Bounds on the magnetization of the Kondo lattice model on the chain at n = 1

Spin-½ electrons move on an infinite one-dimensional lattice. Each site i also has a localized spin ½, labelled i′. The bonds are j–(j+1). Each site has two bonds.

  H = −Σ_bonds t T_ij + Σ_sites J_K S_i·S_i′,

with T_ij = Σ_σ (c†_iσ c_jσ + h.c.) and S_i the spin at i. Here t = 1 and J_K = 3. There is n = 1 electron per site. Let m be twice the total Sᶻ per site, and e(m) the lowest energy per site at that m. How large can m be in a ground state, with and without a field term −b m?

Bounds are rounded outwards (lower ones down, upper ones up), and the lines' intercepts down. Percentages come from the printed numbers, and the percentage of saturation is rounded up.

Lower bounds come from Anderson's argument. In a symmetry-averaged state equivalent terms have equal means, so one cell of H − 2bSᶻ has the same mean as any cluster operator h with the same total coefficient for each type of term. That mean is at least the lowest level of h over all particle numbers. The coefficients are optimized on the sites 0 1 2, and then on 0 1 2 3 4, there with T_ij and S_i·S_j allowed on further pairs, in 6 s a point. Upper bounds are from matrix-product states of bond dimension up to 56. The gap between the two is given relative to the energy 0.230 that the lowest trial state gains over uncorrelated sites, filled at random so as to minimize just the on-site terms. These have energy −2.250.

At m = 1/2, with sites numbered from 1 as listed, the coefficients on three sites, at b = 0.77, round to
  h = −(T_12 + T_23)/2 + 1.09(S_1·S_1′ + S_3·S_3′)/2 + 1.91 S_2·S_2′ − 0.53(Sᶻ_1 + Sᶻ_3)/2 − 1.01 Sᶻ_2 − 0.7(Sᶻ_1′ + Sᶻ_3′)/2 − 0.84 Sᶻ_2′.
With 0, 1, 2, … electrons the lowest levels are about −0.77, −2.10, −2.40, −2.555, −2.40, −2.10, −0.77. The proved minimum gives e ≥ −2.5551 + 0.77 × 0.5 ≥ −2.171. A separate certificate, not shown, has less rounded coefficients, and its own minimum over all particle numbers gives −2.170.

At m = 3/2, the coefficients on three sites, at b = 2.84, round to
  h = −(T_12 + T_23)/2 + 0.97(S_1·S_1′ + S_3·S_3′)/2 + 2.03 S_2·S_2′ − 2.48(Sᶻ_1 + Sᶻ_3)/2 − 3.2 Sᶻ_2 − 1.83(Sᶻ_1′ + Sᶻ_3′)/2 − 3.85 Sᶻ_2′.
The levels are about −2.84, −4.40, −4.901, −4.933, −4.901, −4.40, −2.84. The proved minimum gives e ≥ −4.9334 + 2.84 × 1.5 ≥ −0.674. A separate certificate with less rounded coefficients gives −0.673.

The table's other lower bounds, including all those on 5 sites, come from separate certificates that are not shown. Unless stated otherwise, what follows uses the better lower bound in each row. Full polarization is m = 2. Each certificate holds at every m, as a line of slope b below e(m).
m | lower bound, 3 sites | lower bound, 5 sites | upper bound | gap | the better bound's line
0 | −2.493 | −2.483 | −2.480 | 1.3% | −2.483 − 0.002m
1/2 | −2.170 | −2.059 | −2.027 | 14% | −2.511 + 0.904m
2/3 | −2.040 | −1.907 | −1.862 | 20% | −2.523 + 0.923m
1 | −1.649 | −1.539 | −1.480 | 26% | −2.849 + 1.31m
4/3 | −1.147 | −0.978 | −0.928 | 22% | −3.828 + 2.137m
3/2 | −0.673 | −0.609 | −0.565 | 19% | −4.049 + 2.293m
The fully polarized state is a single product state, with e(2) = 0.75 exactly.

Without a field, no line may lie above a trial energy at the ground state's m. Here the state with m = 0 reaches −2.480, so m ≤ (−2.480 + 2.511)/0.904 ≤ 0.04. That is 2% of saturation at most. By convexity and spin reversal e(0) is the minimum, so full polarization costs at least 0.750 + 2.480 = 3.23 and at most 0.750 + 2.483 = 3.233 per site. To beat the state with m = 3/2, saturation needs b ≥ (0.750 + 0.565)/0.5 ≥ 2.630.

In a field, m minimizes e − bm. A line a + sm and a trial value Φ of e − bm then require a + (s − b)m ≤ Φ.
  At b = 0.5 the state with m = 0 reaches −2.480, so m ≤ (−2.480 + 2.511)/(0.904 − 0.5) ≤ 0.08.
  At b = 0.9 the state with m = 0 reaches −2.480, so m ≤ (−2.480 + 2.849)/(1.31 − 0.9) ≤ 0.90.
  At b = 1.4 the state with m = 1 reaches −2.880, so m ≥ (−2.880 + 2.523)/(0.923 − 1.4) ≥ 0.74 and m ≤ (−2.880 + 3.828)/(2.137 − 1.4) ≤ 1.29.
  At b = 1.8 the state with m = 4/3 reaches −3.328, so m ≥ (−3.328 + 2.849)/(1.31 − 1.8) ≥ 0.97 and m ≤ (−3.328 + 4.049)/(2.293 − 1.8) ≤ 1.47.

Convexity also brackets the field that holds a given m between chords:
  m = 1/2: b ≥ (−2.059 + 2.480)/0.5 ≥ 0.84 and b ≤ (−1.480 + 2.059)/0.5 ≤ 1.16
  m = 2/3: b ≥ (−1.907 + 2.480)/(2/3) ≥ 0.85 and b ≤ (−1.480 + 1.907)/(1/3) ≤ 1.29
  m = 1: b ≥ (−1.539 + 2.027)/0.5 ≥ 0.97 and b ≤ (−0.928 + 1.539)/(1/3) ≤ 1.84
  m = 4/3: b ≥ (−0.978 + 1.480)/(1/3) ≥ 1.50 and b ≤ (−0.565 + 0.978)/(1/6) ≤ 2.48
  m = 3/2: b ≥ (−0.609 + 0.928)/(1/6) ≥ 1.91 and b ≤ (0.750 + 0.609)/0.5 ≤ 2.72